The C4–C5 π bond order in the pentadienyl cation from density matrices under an energy cap

The pentadienyl cation, C₅H₇⁺, is the planar all-trans zigzag CH₂–CH–CH–CH–CH₂, numbered 1 to 5 in that order. Its chain bonds lie in the yz plane at ±30° to +y, with the even atoms towards +z, and all its angles are 120°. Its bonds, and their symmetric copies, are C1–C2 = 1.37, C2–C3 = 1.42 and C–H = 1.09 Å. Ĥ is the Coulomb Hamiltonian of 4 π electrons (32 more are frozen) in 5 orbitals: π₁² π₂² of Hartree–Fock (RHF) in cc-pVDZ, and the 3 virtual π combinations closest to the STO-3G space. Its rounded integrals define a finite-basis problem, not the continuum one. Energies are in mEh, with totals counted from E(RHF) = −193.129 Eh. The Fock levels are π₁ −658 (28% on C3), π₂ −553 (28% each on C2 and C4), π₃ −128 (42% on C3), π₄ 69 (28% each on C1 and C5) and π₅ 182 (30% on C3). Percentages are uncertified weights of orbitals on atoms and, below, of vectors in excitations i → a of the RHF determinant (only the largest are listed).

ψ is the lowest of 28 ¹A₁ states (in C₂v), and A is the C4–C5 π bond order, ½(u†v + v†u) summed over spin, for their atomic p_x orbitals u and v, averaged over its C₂v images. Operators are projected on these states. Atomic orbitals are the valence STO-3G functions, projected on the active orbitals and Löwdin-orthogonalized. Enclose ⟨A⟩ in ψ by semidefinite programs over the 106 elements of the one- and two-electron density matrices, given the electron number N, the spin S and an upper bound U on the energy. Bounds are rounded outwards. Widths are taken from the printed bounds; other table entries, intermediate steps and diagnostics use unrounded values.

The one-electron matrix of A has the rounded eigenvalues −0.25 (×2), 0, 0.25 (×2). Filling the unrounded ones from either end with 2 pairs gives A₋ = −1 ≤ A ≤ A₊ = 1. Shell by shell, RHF gives 2×0.1612 (π₁) + 2×0.2481 (π₂) ≈ 0.819. Every state has ⟨O†O⟩ ≥ 0 for O ~ aa (D), a†a† (Q) and a†a (G), and ⟨O†O + OO†⟩ ≥ 0 for aaa (T1) and a†aa (T2). For O ~ a†a that keep its spin and spatial symmetry, the eigenstate ψ also obeys 4 Brillouin equations ⟨[Ĥ, O]⟩ = 0 (B) and, being the lowest, stability, ⟨[O†, [Ĥ, O]]⟩ ≥ 0 (St). So ⟨A⟩ lies between the extremes of A over all density matrices that pass these tests and have ⟨Ĥ⟩ ≤ U; no gap is needed. With U = −45.15, from full CI, verified dual solutions give these intervals, whose widths are in units of 0.0391, the distance from RHF's 0.8186 to the uncertified true 0.7795:
conditions | largest block | seconds | energy ≥ | ⟨A⟩ | width
D and occupations ≤ 2 | 9 | 0.13 | −506 | [−0.04, A₊] | 27
DQ | 9 | 0.13 | −71 | [0.36, 0.86] | 13
DQG | 13 | 0.18 | −48.8 | [0.723, 0.813] | 2.3
DQG + B | 13 | 0.19 | −48.8 | [0.736, 0.797] | 1.6
DQG + T1 + T2 | 63 | 1.1 | −45.161 | [0.7771, 0.7817] | 0.12
DQG + T1 + T2 + B | 63 | 0.83 | −45.161 | [0.7779, 0.7809] | 0.077

B removes 32% of the DQG width. It cannot raise the energy bound, since the relaxed set is closed under orbital rotations. T1 and T2 take the distance from that bound to U from 3.65 to 0.011, for which a square-root law predicts a width of 0.09×√(0.011/3.65) ≈ 0.0049; it is 0.0046. Keeping occupations between 0 and 2, DQG + B gives [0.58, 0.82] without D, [0.725, 0.799] without Q and [0.37, 0.82] without G.

On states of this N and S, with the squares O†O sorted by O's spin, the DQG certificates read, with rounded multipliers, A − 0.723 ⪰ 0.00678(U − Ĥ) + squares, whose mean in ψ includes 31% from singlet D, 31% from singlet G and 16% from triplet G; and 0.813 − A ⪰ 0.00551(U − Ĥ) + squares, whose mean in ψ includes 26% from singlet D, 26% from singlet G and 25% from triplet G. DQG's extreme one-electron density matrices (uncertified) differ most in:
element | of A | at the minimum | in ψ | at the maximum
π₁–π₃ | 0.137 | −0.106 | 0.006 | 0.097
π₂ | 0.248 | 1.871 | 1.928 | 1.944
π₃ | 0.002 | 0.101 | 0.055 | 0.047
π₂–π₄ | 0.031 | 0.091 | 0.055 | 0.045
The minimum has |⟨[Ĥ, O]⟩| = 78 for the rotation of π₁ into π₃, and a violated doublet T2 condition, led by a†(π₂) a(π₁) a(π₃). The maximum has |⟨[Ĥ, O]⟩| = 88 for the rotation of π₁ into π₃, and a violated doublet T2 condition, led by a†(π₂) a(π₁) a(π₃).

Looser caps give these intervals, beside the extremes over genuine states under the same cap:
cap U | all ¹A₁ states (uncertified) | DQG | DQG + B | DQG + B + St
none | – | [A₋, A₊] | [−0.85, 0.84] | [−0.08, 0.84]
0 (RHF) | [0.59, 0.90] | [0.56, 0.91] | [0.60, 0.84] | [0.60, 0.83]
−43.8 (CISD) | [0.753, 0.804] | [0.71, 0.82] | [0.730, 0.801] | [0.730, 0.801]
−45.15 (full CI) | [0.7778, 0.7811] | [0.723, 0.813] | [0.736, 0.797] | [0.736, 0.797]

Under the RHF cap, DQG + B gives a narrower interval than perfect knowledge of which density matrices belong to states would. With no cap, B and St leave 46% of DQG's interval, and B alone 84%. The RHF value, 0.81857, is first excluded by DQG, and DQG + T1 + T2 + B proves that correlation in this space lowers ⟨A⟩ by 0.0376 to 0.0407.